Free energy of the three-species Widom–Rowlinson gas on the king's-move lattice

The infinite king's-move lattice has a site at each integer (x,y). Bonds join sites that differ by (1,0), (0,1), (1,−1) or (1,1). Each site is empty (0, with n = 0) or holds a particle a, b or c (n = 1). cᵢⱼ is 1 for two particles of different species and otherwise 0. The Boltzmann weight has a factor (1 − cᵢⱼ) for each bond and 5^nᵢ for each site. Bound κ = lim Z^(1/N), where Z sums these weights on a rectangle of N sites with free boundaries. The free energy per site is −kT ln κ.

Bounds are rounded outwards (lower ones down, upper ones up). Gaps and percentages come from the printed numbers.

Let λₙ and μₙ be the growth factors of Z per row on an open strip and on a cylinder, with rows of n sites. Building Z column by column instead uses a matrix S that is symmetric, because the weights are mirror symmetric. Rayleigh's principle for S, with half of a strip as trial vector, gives κ^(n−m) ≥ λₙ/λₘ for odd m < n, and tr Sⁿ gives κⁿ ≤ μₙ for even n (Calkin–Wilf).

Each growth factor is the top eigenvalue of a transfer matrix T. Rows equivalent under spatial symmetry, exchanging b with c or exchanging a with b form one class, as do those joined by a slash, which continue alike. Entry (i, j) sums the weights of all rows of class j that can follow one of class i. Rows that are forbidden, or that nothing can follow, are left out.

Strip of 1, on 0, a: T = [1 15; 1 5], so λ₁ = 3 + √19 ≈ 7.3589.
Strip of 2, on 00, 0a, aa: T = [1 30 75; 1 10 25; 1 10 25] has the characteristic factor x² − 36x − 70, so λ₂ = 18 + √394 ≈ 37.849. Closing it changes nothing, so μ₂ = λ₂.
Strip of 3, on 000, 00a, 0a0/0aa/a0a/aaa, a0b: T = [1 30 615 150; 1 20 205 50; 1 10 205 0; 1 10 0 25] maps (85, 30, 28, 2) to (18505, 6525, 6125, 435), so 6525/30 ≤ λ₃ ≤ 6125/28. Numerically, λ₃ ≈ 218.67.
Cylinder of 3, on 000, 00a/0aa/aaa: T = [1 645; 1 215], so μ₃ = 108 + √12094 ≈ 217.97.
Strip of 4, on 0000, 000a, 00a0/00aa, 0a0a/0aa0/0aaa/a00a/a0aa/aaaa, 0a0b/a0bb, a00b: T = [1 30 180 3675 1800 150; 1 20 120 1225 600 50; 1 20 60 1225 300 50; 1 10 60 1225 0 0; 1 10 30 0 150 25; 1 10 60 0 300 25] maps (226, 80, 75, 74, 3, 5) to (294226, 103526, 98126, 96176, 3851, 6551), so 3851/3 ≤ λ₄ ≤ 6551/5. Numerically, λ₄ ≈ 1300.0.
Cylinder of 4, on 0000, 000a, 00aa/0a0a/0aaa/aaaa, 0a0b: T = [1 60 3825 300; 1 30 1275 50; 1 20 1275 0; 1 10 0 25] maps (291, 98, 97, 1) to (377496, 126956, 125926, 1296), so 126956/98 ≤ μ₄ ≤ 125926/97. Numerically, μ₄ ≈ 1298.2.

Each eigenvalue lies between a Rayleigh quotient and the largest ratio (Tv)ᵢ/vᵢ of a positive vector (Collatz–Wielandt), and what follows uses those enclosures unrounded, or the exact values. The table takes the best m, and gives the least gap so far in ln κ over the estimated entropy, Δ ≈ 0.45 per site. The time at n = 5 includes finding μ₅.
n | m | κ ≥ | κ ≤ | gap/Δ | time
2 | 1 | 5.1433 | 6.1522 | 40% | <0.01 s
3 | 1 | 5.4511 | – | 27% | <0.01 s
4 | 3 | 5.9452 | 6.0025 | 2.1% | <0.01 s
5 | 3 | 5.9665 | – | 1.3% | 0.01 s
6 | 5 | 5.9973 | 6.0001 | 0.10% | 0.04 s
7 | 5 | 5.9984 | – | 0.063% | 0.04 s
8 | 7 | 5.9998829 | 6.0000080 | 0.0046% | 1 s
9 | 7 | 5.999931 | – | 0.0029% | 1 s

The trial vector may also weight the states 0, a, b, c along each side of the strip: (1, 1, 0, 0) lifts √(λ₃/λ₁) from 5.4511398 to 6.0000030, and (1, 1, 0, 0) lifts λ₄/λ₃ from 5.9452087 to 6.0000062.

Altogether 6.0000062 ≤ κ ≤ 6.0000080, so 1.79176050 ≤ ln κ ≤ 1.79176081. Averaging each interaction independently, like Pauling, gives κ ≈ 16 × (53/128)² × 2809/16384 = 0.47031, whose logarithm lies 566% of Δ below the lower bound.